Order of two Bloch levels at Γ in a square lattice with plane group p4gm

A particle in the infinite continuum has H = −∇² + V, with

V = −6 C₁
C₁ = sin 3x sin 2y − sin 2x sin 3y

Lengths are in units of a/2π and energies of (2πħ/a)²/2m, for a square of side a. Reciprocal vectors G = (h, j) have integer entries, and |G|² = h² + j².

At Bloch vector k = (0, 0), sector A is odd under (x, y) → (−y + π, −x + π) and (−x + π, y + π). Sector B is even under (x + π, −y + π), and odd under (−x + π, y + π). Bound their lowest levels, E_A and E_B, and Δ = E_B − E_A.

Bounds are rounded outwards (lower ones down, upper ones up). Percentages and bounds on Δ come from the printed numbers.

Term by term V ≥ −(6×2) = −12, and subdividing the cell proves V ≥ v = −10.9.

Sector A has symmetrized waves of kinetic energy 1, 5, 9, …, of which ten are needed.

function | kinetic energy t | mean square
f₁ = cos x + cos y | 1 | 1
f₂ = cos 2x cos y + cos x cos 2y | 5 | 1/2
f₃ = cos 3x + cos 3y | 9 | 1
f₄ = sin 3x sin y − sin x sin 3y | 10 | 1/2
f₅ = cos 4x cos y + cos x cos 4y | 17 | 1/2
f₆ = sin 4x sin 2y − sin 2x sin 4y | 20 | 1/2
f₇ = cos 5x cos 2y + cos 2x cos 5y | 29 | 1/2
f₈ = cos 6x cos y + cos x cos 6y | 37 | 1/2
f₉ = cos 5x cos 4y + cos 4x cos 5y | 41 | 1/2
f₁₀ = cos 6x cos 3y + cos 3x cos 6y | 45 | 1/2

C₁f₁ = (1/2) f₄ + (1/2) f₆
Vf₁ = −3 f₄ − 3 f₆
C₁f₄ = (1/4) f₁ − (1/4) f₂ − (1/4) f₃ + (1/4) f₅ + (1/4) f₇ − (1/4) f₈ − (1/4) f₉ + (1/4) f₁₀
Vf₄ = −1.5 f₁ + 1.5 f₂ + 1.5 f₃ − 1.5 f₅ − 1.5 f₇ + 1.5 f₈ + 1.5 f₉ − 1.5 f₁₀

So f₁ has energy θ = 1, and squared couplings (after normalization) w₄ = 3²/2 = 4.5 and w₆ = 3²/2 = 4.5. Orthogonal to f₁ and f₄, H ≥ t + v ≥ 5 − 10.9 = −5.9. So E = −6.07 is a lower bound if the Schur complement of H − E on f₁ and f₄ is nonnegative. Each other function lowers that by at most the product of its couplings over t + v − E, which leaves [[a, b], [b, c]], with
a = 7.07 − 4.5/15.17 ≥ 6.773
c = 8.035 − 1.125/0.17 − 2.25/4.17 − 1.125/12.17 − 1.125/24.17 − 1.125/32.17 − 1.125/36.17 − 1.125/40.17 ≥ 0.644
b = −1.5
As a > 0 and ac ≥ b², E_A ≥ −6.07. From above, f₁ + u f₄ has energy (1 − 3 u + 5 u²)/(1 + 0.5 u²), and u = 0.32 gives E_A ≤ 0.53.

Sector B starts at t = 1, 2, 4, …, of which ten are needed.

function | t | mean square
g₁ = sin y | 1 | 1/2
g₂ = sin 2x cos 2y | 8 | 1/4
g₃ = sin 3x cos y | 10 | 1/4
g₄ = cos 4x sin y | 17 | 1/4
g₅ = cos x sin 4y | 17 | 1/4
g₆ = sin 3x cos 3y | 18 | 1/4
g₇ = sin 2x cos 4y | 20 | 1/4
g₈ = sin 5y | 25 | 1/2
g₉ = cos 5x sin 4y | 41 | 1/4
g₁₀ = cos 4x sin 5y | 41 | 1/4

C₁g₁ = −(1/2) g₂ + (1/2) g₃ − (1/2) g₆ + (1/2) g₇
Vg₁ = 3 g₂ − 3 g₃ + 3 g₆ − 3 g₇
C₁g₂ = −(1/4) g₁ + (1/4) g₄ + (1/4) g₅ − (1/4) g₈ − (1/4) g₉ + (1/4) g₁₀
Vg₂ = 1.5 g₁ − 1.5 g₄ − 1.5 g₅ + 1.5 g₈ + 1.5 g₉ − 1.5 g₁₀

Here θ = 1, and w₂ = 3²/2 = 4.5, w₃ = 3²/2 = 4.5, w₆ = 3²/2 = 4.5 and w₇ = 3²/2 = 4.5. Keeping g₁ and g₂, with E = −8.91 below 2 − 10.9:
a = 9.91 − 4.5/8.01 − 4.5/16.01 − 4.5/18.01 ≥ 8.817
c = 8.455 − 2.25/15.01 − 2.25/23.01 − 2.25/39.01 ≥ 8.149
b = 1.5
As a > 0 and ac ≥ b², E_B ≥ −8.91. From above, g₁ + u g₂ has energy (1 + 3 u + 4 u²)/(1 + 0.5 u²), and u = −0.4 gives E_B ≤ 0.41.

So far −9.44 ≤ Δ ≤ 6.48, which leaves the order open. Now let P project on a sector's n functions of least kinetic energy, listed above or not. Ritz's upper bound ignores the rest. Schur's lower bound keeps the couplings to them, but lowers V to −10.9 among them. Aronszajn's lowers W = V + 10.9 ≥ 0 to WP(PWP)⁻¹PW, and also bounds the second level, which Temple's inequality needs.

sector | n | Ritz (upper) | Schur | Aronszajn | Temple | (upper − best lower)/splitting | time
A | 1 | 1.00 | −5.91 | −5.91 | no bound | 662% | 4 ms
A | 3 | 1.00 | −2.92 | −2.15 | −9.41 | 302% | 3 ms
A | 7 | 0.227 | 0.195 | 0.196 | 0.045 | 3.0% | 3 ms
A | 16 | 0.2077 | 0.2048 | 0.2049 | 0.1780 | 0.27% | 4 ms
A | 36 | 0.2054732 | 0.2054682 | 0.2054683 | 0.2053590 | 0.00047% | 6 ms
B | 1 | 1.00 | −8.91 | −8.91 | no bound | 950% | 2 ms
B | 3 | 1.00 | −6.86 | −6.07 | no bound | 677% | 4 ms
B | 7 | 0.41 | −3.38 | −2.52 | no bound | 281% | 3 ms
B | 17 | −0.67 | −0.95 | −0.91 | −8.75 | 23% | 5 ms
B | 40 | −0.8326 | −0.8392 | −0.8389 | −1.2658 | 0.60% | 7 ms
B | 89 | −0.8381020 | −0.8381076 | −0.8381075 | −0.8389546 | 0.00053% | 16 ms

Hence −1.0435807 ≤ Δ ≤ −1.0435703, and B is lower. Among all the levels at this k (uncertified), E_A is band 9 and E_B is shared by bands 3 and 4.

First-order perturbation theory gives Δ = 0, missing the splitting. Second order gives 1 − 4.5/9 − 4.5/19 ≈ 0.263 for A, which is provably too high, by about 5.5% of |Δ|. For B it gives 1 − 4.5/7 − 4.5/9 − 4.5/17 − 4.5/19 ≈ −0.644, which is provably too high, by about 19% of |Δ|.

Against E_A ≈ 0.2055, at n = 7 the Ritz value, 0.2265, is 0.0210 too high and the Schur bound, 0.1953, is 0.0102 too low. The omitted part of the state has mean kinetic energy 34 and mean potential −1 (uncertified), where the bound assumes −10.9. Giving every omitted function the least of their kinetic energies, 25, makes the Schur bound 0.1706, which multiplies its error by 3.4. Using the floor −12 instead makes the Schur bound 0.1935, which multiplies its error by 1.2.